Is BeF₂ linear or bent?

Let ρ be the departure of the F–Be–F angle of BeF₂ from 180°, in radians, and model the bend as motion in a whole plane with radius ρ. In cm⁻¹,

H = −4.71∇² + V, V = 6283ρ² + 946ρ⁴.

V was fitted to CCSD(T)/def2-TZVPP energies along a relaxed scan to ρ = 0.8 (rms error under 0.5 cm⁻¹), and K = 4.71 comes from the mass-weighted length of that path's inner part; the rounded numbers define H. Its levels E(n, ℓ) have n radial nodes and angular momentum ℓ. Bound γ = 1 − 4[E(0,1) − E(0,0)]/[E(1,0) − E(0,0)], which is −1 for a harmonic linear molecule and +1 for a rigidly bent one. All claims are about this model, not about experiment.

Bounds, including derived ones, are rounded outwards (lower ones down, upper ones up). Slacks come from the printed numbers.

V is lowest at 180°, with harmonic quantum 2√(4.71·6283) = 344.1. Put t = ρ². The uncertainty relation in sector ℓ is ⟨−∇²⟩⟨t⟩ ≥ (ℓ + 1)², so a line under V(t) gives a bound. V exceeds its tangent at t = b by 946(t − b)². For ℓ = 0, b = 0.03 gives −0.851 + 2√(4.71·6339.76), so E(0,0) ≥ 344.75. For ℓ = 1, b = 0.05 gives −2.37 + 4√(4.71·6377.6), so E(0,1) ≥ 690.8. For ℓ = 2, b = 0.08 gives −6.05 + 6√(4.71·6434.36), so E(0,2) ≥ 1038.4.

From above, the radial function ρ^p exp(−kt) has ⟨tʲ⟩ = (p + 1)…(p + j)/(2k)ʲ and kinetic energy 2Kk(1 + ℓ²/p), or 2Kk at ℓ = 0. For ℓ = 0, p = 0 and k = 18.4 give kinetic energy 173.32800 and ⟨V⟩ = 170.73370 + 1.39709, so E(0,0) ≤ 345.4588. For ℓ = 1, p = 1 and k = 18.5 give kinetic energy 348.54000 and ⟨V⟩ = 339.62162 + 4.14609, so E(0,1) ≤ 692.3078. For ℓ = 2, p = 2 and k = 18.6 give kinetic energy 525.6360 and ⟨V⟩ = 506.6935 + 8.2033, so E(0,2) ≤ 1040.533.

Barta's bound, the least local energy Hψ/ψ of a nodeless radial function, can follow the shape of V. The function exp(−19.9744t)(1 + 0.863t)^1.9 has local energy

(345.426 + 599.247t + 161.894t² + 713.959t³ + 704.551t⁴)/(1 + 0.863t)²,

which dips to 345.4257 at t = 0 and 345.4280 at t = 0.061. The table gives its minimum, checked by Sturm's theorem, and each bound's slack, which is its distance to the opposite bound in the last row of the final table, relative to the zero-point energy 345.5.

ℓ | Barta's function | bound | slack | slack of the tangent | slack from above
0 | exp(−19.9744t)(1 + 0.863t)^1.9 | 345.425 | 0.0094% | 0.20% | 0.00043%
1 | ρ exp(−20.8184t)(1 + 0.569t)^4.3 | 692.245 | 0.017% | 0.44% | 0.0013%
2 | ρ² exp(−22.3025t)(1 + 0.354t)^11 | 1040.448 | 0.021% | 0.61% | 0.0033%

E(1,0) has a node, so Barta's bound does not reach it. Write V = −15.9874 + 6528.96ρ² + 946(ρ² − 0.13)², and replace the square of R = ρ² − 0.13 by RPR ≤ R², where P projects on N states of the oscillator in front, as Bazley and Fox do. That lowers every level and leaves a finite matrix. With Ritz values from above, in N + 1 states:

N | E(0,0) | E(0,1) | E(0,2) | E(1,0) | γ | time
1 | [344.78, 345.46] | [690.9, 692.4] | [1038.4, 1040.6] | [1036.8, 1042.0] | [−1.012, −0.981] | 10 ms
2 | [345.45725, 345.45735] | [692.30325, 692.30336] | [1040.5217, 1040.5219] | [1039.1, 1042.0] | [−1.0002, −0.9918] | 10 ms
3 | [345.45733, 345.45735] | [692.30333, 692.30336] | [1040.5217, 1040.5219] | [1041.9022, 1041.9024] | [−0.992095, −0.992093] | 10 ms

So in this model BeF₂ is close to the linear limit. E(1,0) − E(0,2), which is zero for an oscillator, lies in [1.3803, 1.3807]; first order in 946ρ⁴ gives 2·946·4.71/6283 = 1.42.

Gaps and ratios use the printed bounds unless stated. Intermediate decimals and uncertified values are each rounded from full precision. The verdict uses the row N = 3.